Local energies for Rydberg atoms with blockade on a Möbius ladder of four rungs

The bonds ⟨ij⟩ are 1–2, 1–5, 1–8, 2–3, 2–6, 3–4, 3–7, 4–5, 4–8, 5–6, 6–7, 7–8. Each atom is 0 or 1 (excited, at energy δ), and bonded atoms are never both excited. Each allowed flip has amplitude −g. Enclose the lowest eigenvalue E₀ for
  (a) g = 1; δ = −3
  (b) g = 1; δ = −2
  (c) g = 2; δ = 1
  (d) g = 1; δ = 4

Bounds are rounded outwards (lower ones down, upper ones up). Percentages come from the rounded numbers as printed.

(a) No off-diagonal element is positive, so by Perron–Frobenius some ground state is nonnegative and has every symmetry. Up to the site permutations (1 2 3 4 5 6 7 8) and (1 3)(4 8)(5 7), the amplitudes (with their weights) are ψ₁ on 00000000 (1), ψ₂ on 10000000 (8), ψ₃ on 10100000 (8), ψ₄ on 10010000 (8), ψ₅ on 10100100 (8). The weight w counts the configurations that share an amplitude. H is symmetric for the squared norm Σ wψ², and ⟨H⟩ = Σ wψ(Hψ)/Σ wψ². On the amplitudes, H acts as
  (Hψ)₁ = −8ψ₂
  (Hψ)₂ = −ψ₁ − 3ψ₂ − 2ψ₃ − 2ψ₄
  (Hψ)₃ = −2ψ₂ − 6ψ₃ − ψ₅
  (Hψ)₄ = −2ψ₂ − 6ψ₄ − 2ψ₅
  (Hψ)₅ = −ψ₃ − 2ψ₄ − 9ψ₅
The row sums are −8, −8, −9, −10, −12, so E₀ ≥ −12 (Gershgorin).

For any positive ψ, the lowest level is a weighted average of the entry-by-entry ratios Hψ/ψ, as the overlap of ψ with that nonnegative ground state shows. So the least ratio is a lower bound (Barta), while ⟨H⟩ is an upper bound. ψ = (2, 2, 2, 3, 5) gives Hψ = (−16, −18, −21, −32, −53), with ratios of about −8, −9, −10.5, −10.67, −10.6. The least gives E₀ ≥ −32/3 ≥ −10.6667, and ⟨H⟩ = (−32 − 288 − 336 − 768 − 2120)/(4 + 32 + 32 + 72 + 200) = −886/85 ≤ −10.4235.

ψ = (4, 4, 5, 8, 14) gives Hψ = (−32, −42, −52, −84, −147), with ratios −8, −10.5, −10.4, −10.5, −10.5. The least gives E₀ ≥ −21/2 = −10.5, and ⟨H⟩ = (−128 − 1344 − 2080 − 5376 − 16464)/(16 + 128 + 200 + 512 + 1568) = −1058/101 ≤ −10.4752.

ψ = (16, 20, 25, 41, 72) gives Hψ = (−160, −208, −262, −430, −755), with ratios of about −10, −10.4, −10.48, −10.49, −10.49. The least gives E₀ ≥ −430/41 ≥ −10.4879, and ⟨H⟩ = (−2560 − 33280 − 52400 − 141040 − 434880)/(256 + 3200 + 5000 + 13448 + 41472) ≤ −10.4796.

Hence −10.4879 ≤ E₀ ≤ −10.4796, a gap of 0.56% of the trial energy's depth below the best unsymmetrized configuration (at −9). Numerically (uncertified) E₀ ≈ −10.47989, so the lower bound has 97% of the slack.

(b) Now
  (Hψ)₁ = −8ψ₂
  (Hψ)₂ = −ψ₁ − 2ψ₂ − 2ψ₃ − 2ψ₄
  (Hψ)₃ = −2ψ₂ − 4ψ₃ − ψ₅
  (Hψ)₄ = −2ψ₂ − 4ψ₄ − 2ψ₅
  (Hψ)₅ = −ψ₃ − 2ψ₄ − 6ψ₅
The row sums are −8, −7, −7, −8, −9, so E₀ ≥ −9.

ψ = (2, 2, 2, 3, 4) gives Hψ = (−16, −16, −16, −24, −32), and the ratios are all equal, so E₀ = −8.

(c) Now
  (Hψ)₁ = −16ψ₂
  (Hψ)₂ = −2ψ₁ + ψ₂ − 4ψ₃ − 4ψ₄
  (Hψ)₃ = −4ψ₂ + 2ψ₃ − 2ψ₅
  (Hψ)₄ = −4ψ₂ + 2ψ₄ − 4ψ₅
  (Hψ)₅ = −2ψ₃ − 4ψ₄ + 3ψ₅
The row sums are −16, −9, −4, −6, −3, so E₀ ≥ −16.

ψ = (6, 3, 2, 2, 2) gives Hψ = (−48, −25, −12, −16, −6), with ratios of about −8, −8.33, −6, −8, −3. The least gives E₀ ≥ −25/3 ≥ −8.3334, and ⟨H⟩ = (−288 − 600 − 192 − 256 − 96)/(36 + 72 + 32 + 32 + 32) = −358/51 ≤ −7.0196.

ψ = (19, 9, 5, 5, 3) gives Hψ = (−144, −69, −32, −38, −21), with ratios of about −7.58, −7.67, −6.4, −7.6, −7. The least gives E₀ ≥ −23/3 ≥ −7.6667, and ⟨H⟩ = (−2736 − 4968 − 1280 − 1520 − 504)/(361 + 648 + 200 + 200 + 72) ≤ −7.4328.

ψ = (88, 41, 20, 23, 13) gives Hψ = (−656, −307, −150, −170, −93), with ratios of about −7.45, −7.49, −7.5, −7.39, −7.15. The least gives E₀ ≥ −15/2 = −7.5, and ⟨H⟩ = (−57728 − 100696 − 24000 − 31280 − 9672)/(7744 + 13448 + 3200 + 4232 + 1352) ≤ −7.4518.

Hence −7.5 ≤ E₀ ≤ −7.4518, a gap of 0.65% of the trial energy's depth below the best unsymmetrized configuration (at 0). Numerically E₀ ≈ −7.4525, so the lower bound has 99% of the slack.

(d) Now
  (Hψ)₁ = −8ψ₂
  (Hψ)₂ = −ψ₁ + 4ψ₂ − 2ψ₃ − 2ψ₄
  (Hψ)₃ = −2ψ₂ + 8ψ₃ − ψ₅
  (Hψ)₄ = −2ψ₂ + 8ψ₄ − 2ψ₅
  (Hψ)₅ = −ψ₃ − 2ψ₄ + 12ψ₅
The row sums are −8, −1, 5, 4, 9, so E₀ ≥ −8.

ψ = (6, 2, 1, 1, 1) gives Hψ = (−16, −2, 3, 2, 9), with ratios of about −2.67, −1, 3, 2, 9. The least gives E₀ ≥ −8/3 ≥ −2.6667, and ⟨H⟩ = (−96 − 32 + 24 + 16 + 72)/(36 + 32 + 8 + 8 + 8) = −4/23 ≤ −0.1739.

ψ = (13, 3, 1, 1, 1) gives Hψ = (−24, −5, 1, 0, 9), with ratios of about −1.85, −1.67, 1, 0, 9. The least gives E₀ ≥ −24/13 ≥ −1.8462, and ⟨H⟩ = (−312 − 120 + 8 + 72)/(169 + 72 + 8 + 8 + 8) = −352/265 ≤ −1.3283.

ψ = (86, 18, 4, 4, 1) gives Hψ = (−144, −30, −5, −6, 0), with ratios of about −1.67, −1.67, −1.25, −1.5, 0. The least gives E₀ ≥ −72/43 ≥ −1.6745, and ⟨H⟩ = (−12384 − 4320 − 160 − 192)/(7396 + 2592 + 128 + 128 + 8) = −4264/2563 ≤ −1.6636.

Hence −1.6745 ≤ E₀ ≤ −1.6636, a gap of 0.66% of the trial energy's depth below the best unsymmetrized configuration (at 0). Numerically E₀ ≈ −1.6642, so the lower bound has 94% of the slack.